Weighted clusters for the spin-1/2 Heisenberg model on a bond-depleted body-centred cubic lattice, J = (1, 1, 1, 0.2)

Spins 1/2 sit on an infinite body-centred cubic lattice with 1/3 of its bonds removed. Its 3D cell has three sites (A, B1, B2), and A(1,0,0) is A shifted by (1,0,0) cells. Each cell's eight bonds form four symmetry classes:
class 1, J₁ = 1: B1–B2 (making dimers)
class 2, J₂ = 1: A–A(1,0,0) (making chains)
class 3, J₃ = 1: B1–B2(0,0,1), B1–B2(0,1,1) (making chains)
class 4, J₄ = 0.2: A–B1(−1,0,0), A–B1(−1,−1,0), A–B2, A–B2(0,−1,0) (making one-dimensional strands)
H = Σ J Sᵢ·Sⱼ counts each bond once, with ħ = 1. Bound the ground-state energy per site, e.

Bounds are rounded outwards (lower ones down, upper ones up). Unless stated otherwise, gaps and percentages come from the printed numbers.

Let c₁, c₂, c₃, c₄ be the means of ⟨S·S⟩ over each class. Then e = (1/3)c₁ + (1/3)c₂ + (2/3)c₃ + (4/15)c₄. Adding angular momenta shows 2c₂ + c₄ ≥ −5/4 on a three-arm star (A, B2, A(1,0,0), A(−1,0,0)), c₁ + 2c₃ ≥ −5/4 on a three-arm star (B1, B2, B2(0,0,1), B2(0,1,1)) and 2c₂ + 2c₄ ≥ −3/2 on a four-arm star (A, B2, A(1,0,0), A(−1,0,0), B1(−1,0,0)). Multiplying by 1/15, 1/3 and 0.1 and summing gives e ≥ −0.6500.

Any state bounds e from above. These repeat a unit along the given cell vectors, perhaps with commuting or disjoint gates on top, so that interval arithmetic can evaluate them on the infinite lattice.
optimized unit | repeated by | e ≤
six unentangled spins | (2,0,0) (0,1,0) (0,0,1) | −0.4 + 10⁻⁶
six spins with 16 commuting gates exp(−iθSᶻSᶻ), one a bond, in local axes | (2,0,0) (0,1,0) (0,0,1) | −0.5268
two 12-site clusters | (2,1,1) (2,−1,−1) (0,1,−1) | −0.4980
two 12-site clusters joined by six 4-site gates | (2,1,1) (2,−1,−1) (0,1,−1) | −0.5367

For Anderson's cluster bound, spread one cell's total couplings, 1 for c₁, 1 for c₂, 2 for c₃ and 0.8 for c₄, over the matching terms in a cluster, to make an operator W. Averaged over its symmetry copies, ⟨W⟩ = 3e in the ground state, so e ≥ λ/3 for its lowest eigenvalue λ. The weights can be tuned, and other terms added with weights that cancel over equivalent places, since neither changes that average. These are six of 50 clusters tried with tuned weights, each the best trade-off of bound and simplicity in its size range, except V, picked as a weaker contrast:
I, a square with three of its 13 neighbours: A, B2, B1(0,−1,−1), B2(0,−1,0), A(1,0,0), A(−1,0,0), B2(0,−1,−1)
II, a class-4 bond with seven of its nine neighbours: A, B1(−1,0,0), A(−1,0,0), B2(−1,0,0), B2(−1,0,1), B1(−1,−1,0), B2, A(1,0,0), B2(−1,1,1)
III, a class-4 bond with eight of its nine neighbours and one further site: A, B1(−1,0,0), A(−1,0,0), B2(−1,0,0), B2(−1,0,1), B1(−1,−1,0), B2, A(0,1,0), A(1,0,0), B2(−1,1,1), B2(−1,−1,0)
IV, a square with eight of its 13 neighbours and one further site: A, B2, B1(0,−1,−1), B2(0,−1,0), A(1,0,0), A(−1,0,0), B1, B1(0,−1,0), A(1,0,−1), A(1,−1,−1), B1(0,0,−1), B1(0,−2,−1), B2(0,0,1)
V, A with its six neighbours and six further sites: A, A(1,0,0), A(−1,0,0), B2, B1(−1,0,0), B2(0,−1,0), B1(−1,−1,0), B1(0,−1,−1), B2(−1,0,1), B1, B1(0,−1,0), B2(−1,0,0), B2(−1,−1,0)
VI, a class-1 bond with its eight neighbours and six further sites: B1, B2, A, A(1,0,0), A(0,1,0), A(1,1,0), B1(−1,0,0), B2(1,0,0), B1(0,0,−1), B2(0,0,1), B1(0,−1,−1), B2(0,1,1), B1(0,1,0), B1(0,−1,0), B2(0,1,0), B2(0,−1,0)

The table has certified lower bounds on e, with the number of free weights in brackets. The gap is from a row's best bound to the best trial state's energy, relative to that energy's magnitude, 0.5367.
cluster | sites | bonds by class | equal weights | tuned weights | added pair terms | added four-site terms | gap | seconds
I | 7 | 1+2+2+2 | −0.6345 | −0.6345 (1) | none free | none free | 18% | <0.1
II | 9 | 1+2+3+4 | −0.6791 | −0.6189 (6) | −0.6172 (14) | −0.6165 (47) | 15% | 1
III | 11 | 2+2+3+7 | −0.6635 | −0.6121 (10) | −0.5968 (27) | not run | 11% | 2
IV | 13 | 2+2+6+8 | −0.6466 | −0.6094 (6) | −0.5968 (15) | not run | 11% | 1
V | 13 | 4+2+4+8 | −0.6790 | −0.6550 (1) | −0.6543 (3) | not run | 22% | 0.8
VI | 16 | 3+2+8+12 | −0.6951 | −0.6653 (4) | −0.6562 (7) | not run | 22% | 23
On III, tuned weights close 41% of the gap from −0.6635 and added pair terms 12%. The 13 sites of IV beat the 16 of VI by 0.0594.

Number the sites of IV from 1 to 13. Each row's terms share its weight evenly.
for | terms | equal weight | mean in a ground state of that W | tuned weight
c₁ | 2–7, 4–8 | 1 | −0.445 | 1
c₂ | 1–5 | 0.5 | −0.466 | 0.48
c₂ | 1–6 | 0.5 | −0.521 | 0.52
c₃ | 2–3, 3–4 | 2/3 | −0.339 | 1.11
c₃ | 2–11, 4–12 | 2/3 | −0.389 | 0.81
c₃ | 7–13, 8–13 | 2/3 | −0.432 | 0.08
c₄ | 1–2, 1–4 | 0.2 | −0.107 | 0.89
c₄ | 3–9, 3–10 | 0.2 | −0.332 | 0.05
c₄ | 5–7, 5–8 | 0.2 | −0.198 | −0.11
c₄ | 9–11, 10–12 | 0.2 | −0.502 | −0.03
Equal weights let c₄ be −0.502 on 9–11 but −0.107 on the equivalent 1–2. Tuning gives these two terms the weights −0.015 and 0.45, and both means become −0.224 in a mixture of the tuned W's lowest states. For total Sᶻ = 1/2, 3/2, 5/2, 7/2, 9/2, W's lowest levels are −1.8281, −1.8245, −1.7888, −1.7297, −1.2767, and no other sector goes below the least of them. With these rounded weights, interval Cholesky factorization proves W ≥ −1.8282, so e ≥ −0.6094.

That optimum still tells apart operators that the lattice makes equivalent. Added terms equalize the sets (a), (b) and (c) in turn, each the best of up to four tried, using five of the nine further free weights.
set | added terms | mean just before its turn | weight
(a) | S·S on 2–4 | 0.169 | −0.74
(a) | S·S on 3–11, 3–12 | 0.227 | 0.484
(a) | S·S on 7–8 | 0.197 | 0.256
(b) | S·S on 1–7, 1–8 | 0.175 | −0.278
(b) | S·S on 2–5, 4–5 | 0.207 | 0.278
(c) | S·S on 2–13, 4–13 | 0.220 | −0.171
(c) | S·S on 3–7, 3–8 | 0.220 | −0.068
(c) | S·S on 7–11, 8–12 | 0.237 | 0.239
The ten earlier weights are now 1, 0.49, 0.51, 0.915, 1.022, 0.063, 0.839, 0.032, −0.07, −0.001. With this rounding, W ≥ −1.7931, so e ≥ −0.5977, a gain of 0.0117. With unrounded weights, the three steps bring 80%, 14% and 6% of the gain. The table's −0.5968 comes from a separate certificate, with all 15 free weights tuned to seven decimals.

The best lower bound is the table's entry for III with added pair terms, whose certificate isn't printed. So −0.5968 ≤ e ≤ −0.5367, which is 0.1367 to 0.1968 below the unentangled state's −0.4. Quantum Monte Carlo on 1080 sites at temperature 1/40 gives an uncertified −0.5433 ± 0.0001, 89% of the way from the lower bound to the upper.
uncertified mean | optimum of cluster III | best trial state | difference × coefficient in e
c₁ | −0.3975 | −0.3549 | 0.0142
c₂ | −0.4611 | −0.4181 | 0.0143
c₃ | −0.3879 | −0.3561 | 0.0212
c₄ | −0.1948 | −0.1563 | 0.0103
The last column adds up to 0.0600, which differs from cluster III's gap of 0.0601 owing to rounding.

Retuning cluster IV, without added terms, at other values of J₄ gives these bounds, beside its uncertified means:
J₄ | e ≥ | c₁ | c₂ | c₃ | c₄
−0.4 | −0.6399 | −0.44 | −0.45 | −0.37 | 0.18
−0.2 | −0.5957 | −0.44 | −0.48 | −0.38 | 0.14
0 | −0.5722 | −0.45 | −0.50 | −0.38 | 0.00
0.4 | −0.6799 | −0.41 | −0.42 | −0.36 | −0.30
0.6 | −0.7675 | −0.40 | −0.37 | −0.34 | −0.35
1 | −0.9736 | −0.38 | −0.30 | −0.30 | −0.41
Used as a trial state at another J₄, the original ground state has energy e + ((4/3)c₄)(J₄ − 0.2), which can't be below that row's bound. Since e ≤ −0.5367, J₄ = 1 gives c₄ ≥ (−0.9736 + 0.5367)/(16/15) ≥ −0.410 and J₄ = −0.2 gives c₄ ≤ (−0.5957 + 0.5367)/(−8/15) ≤ 0.111.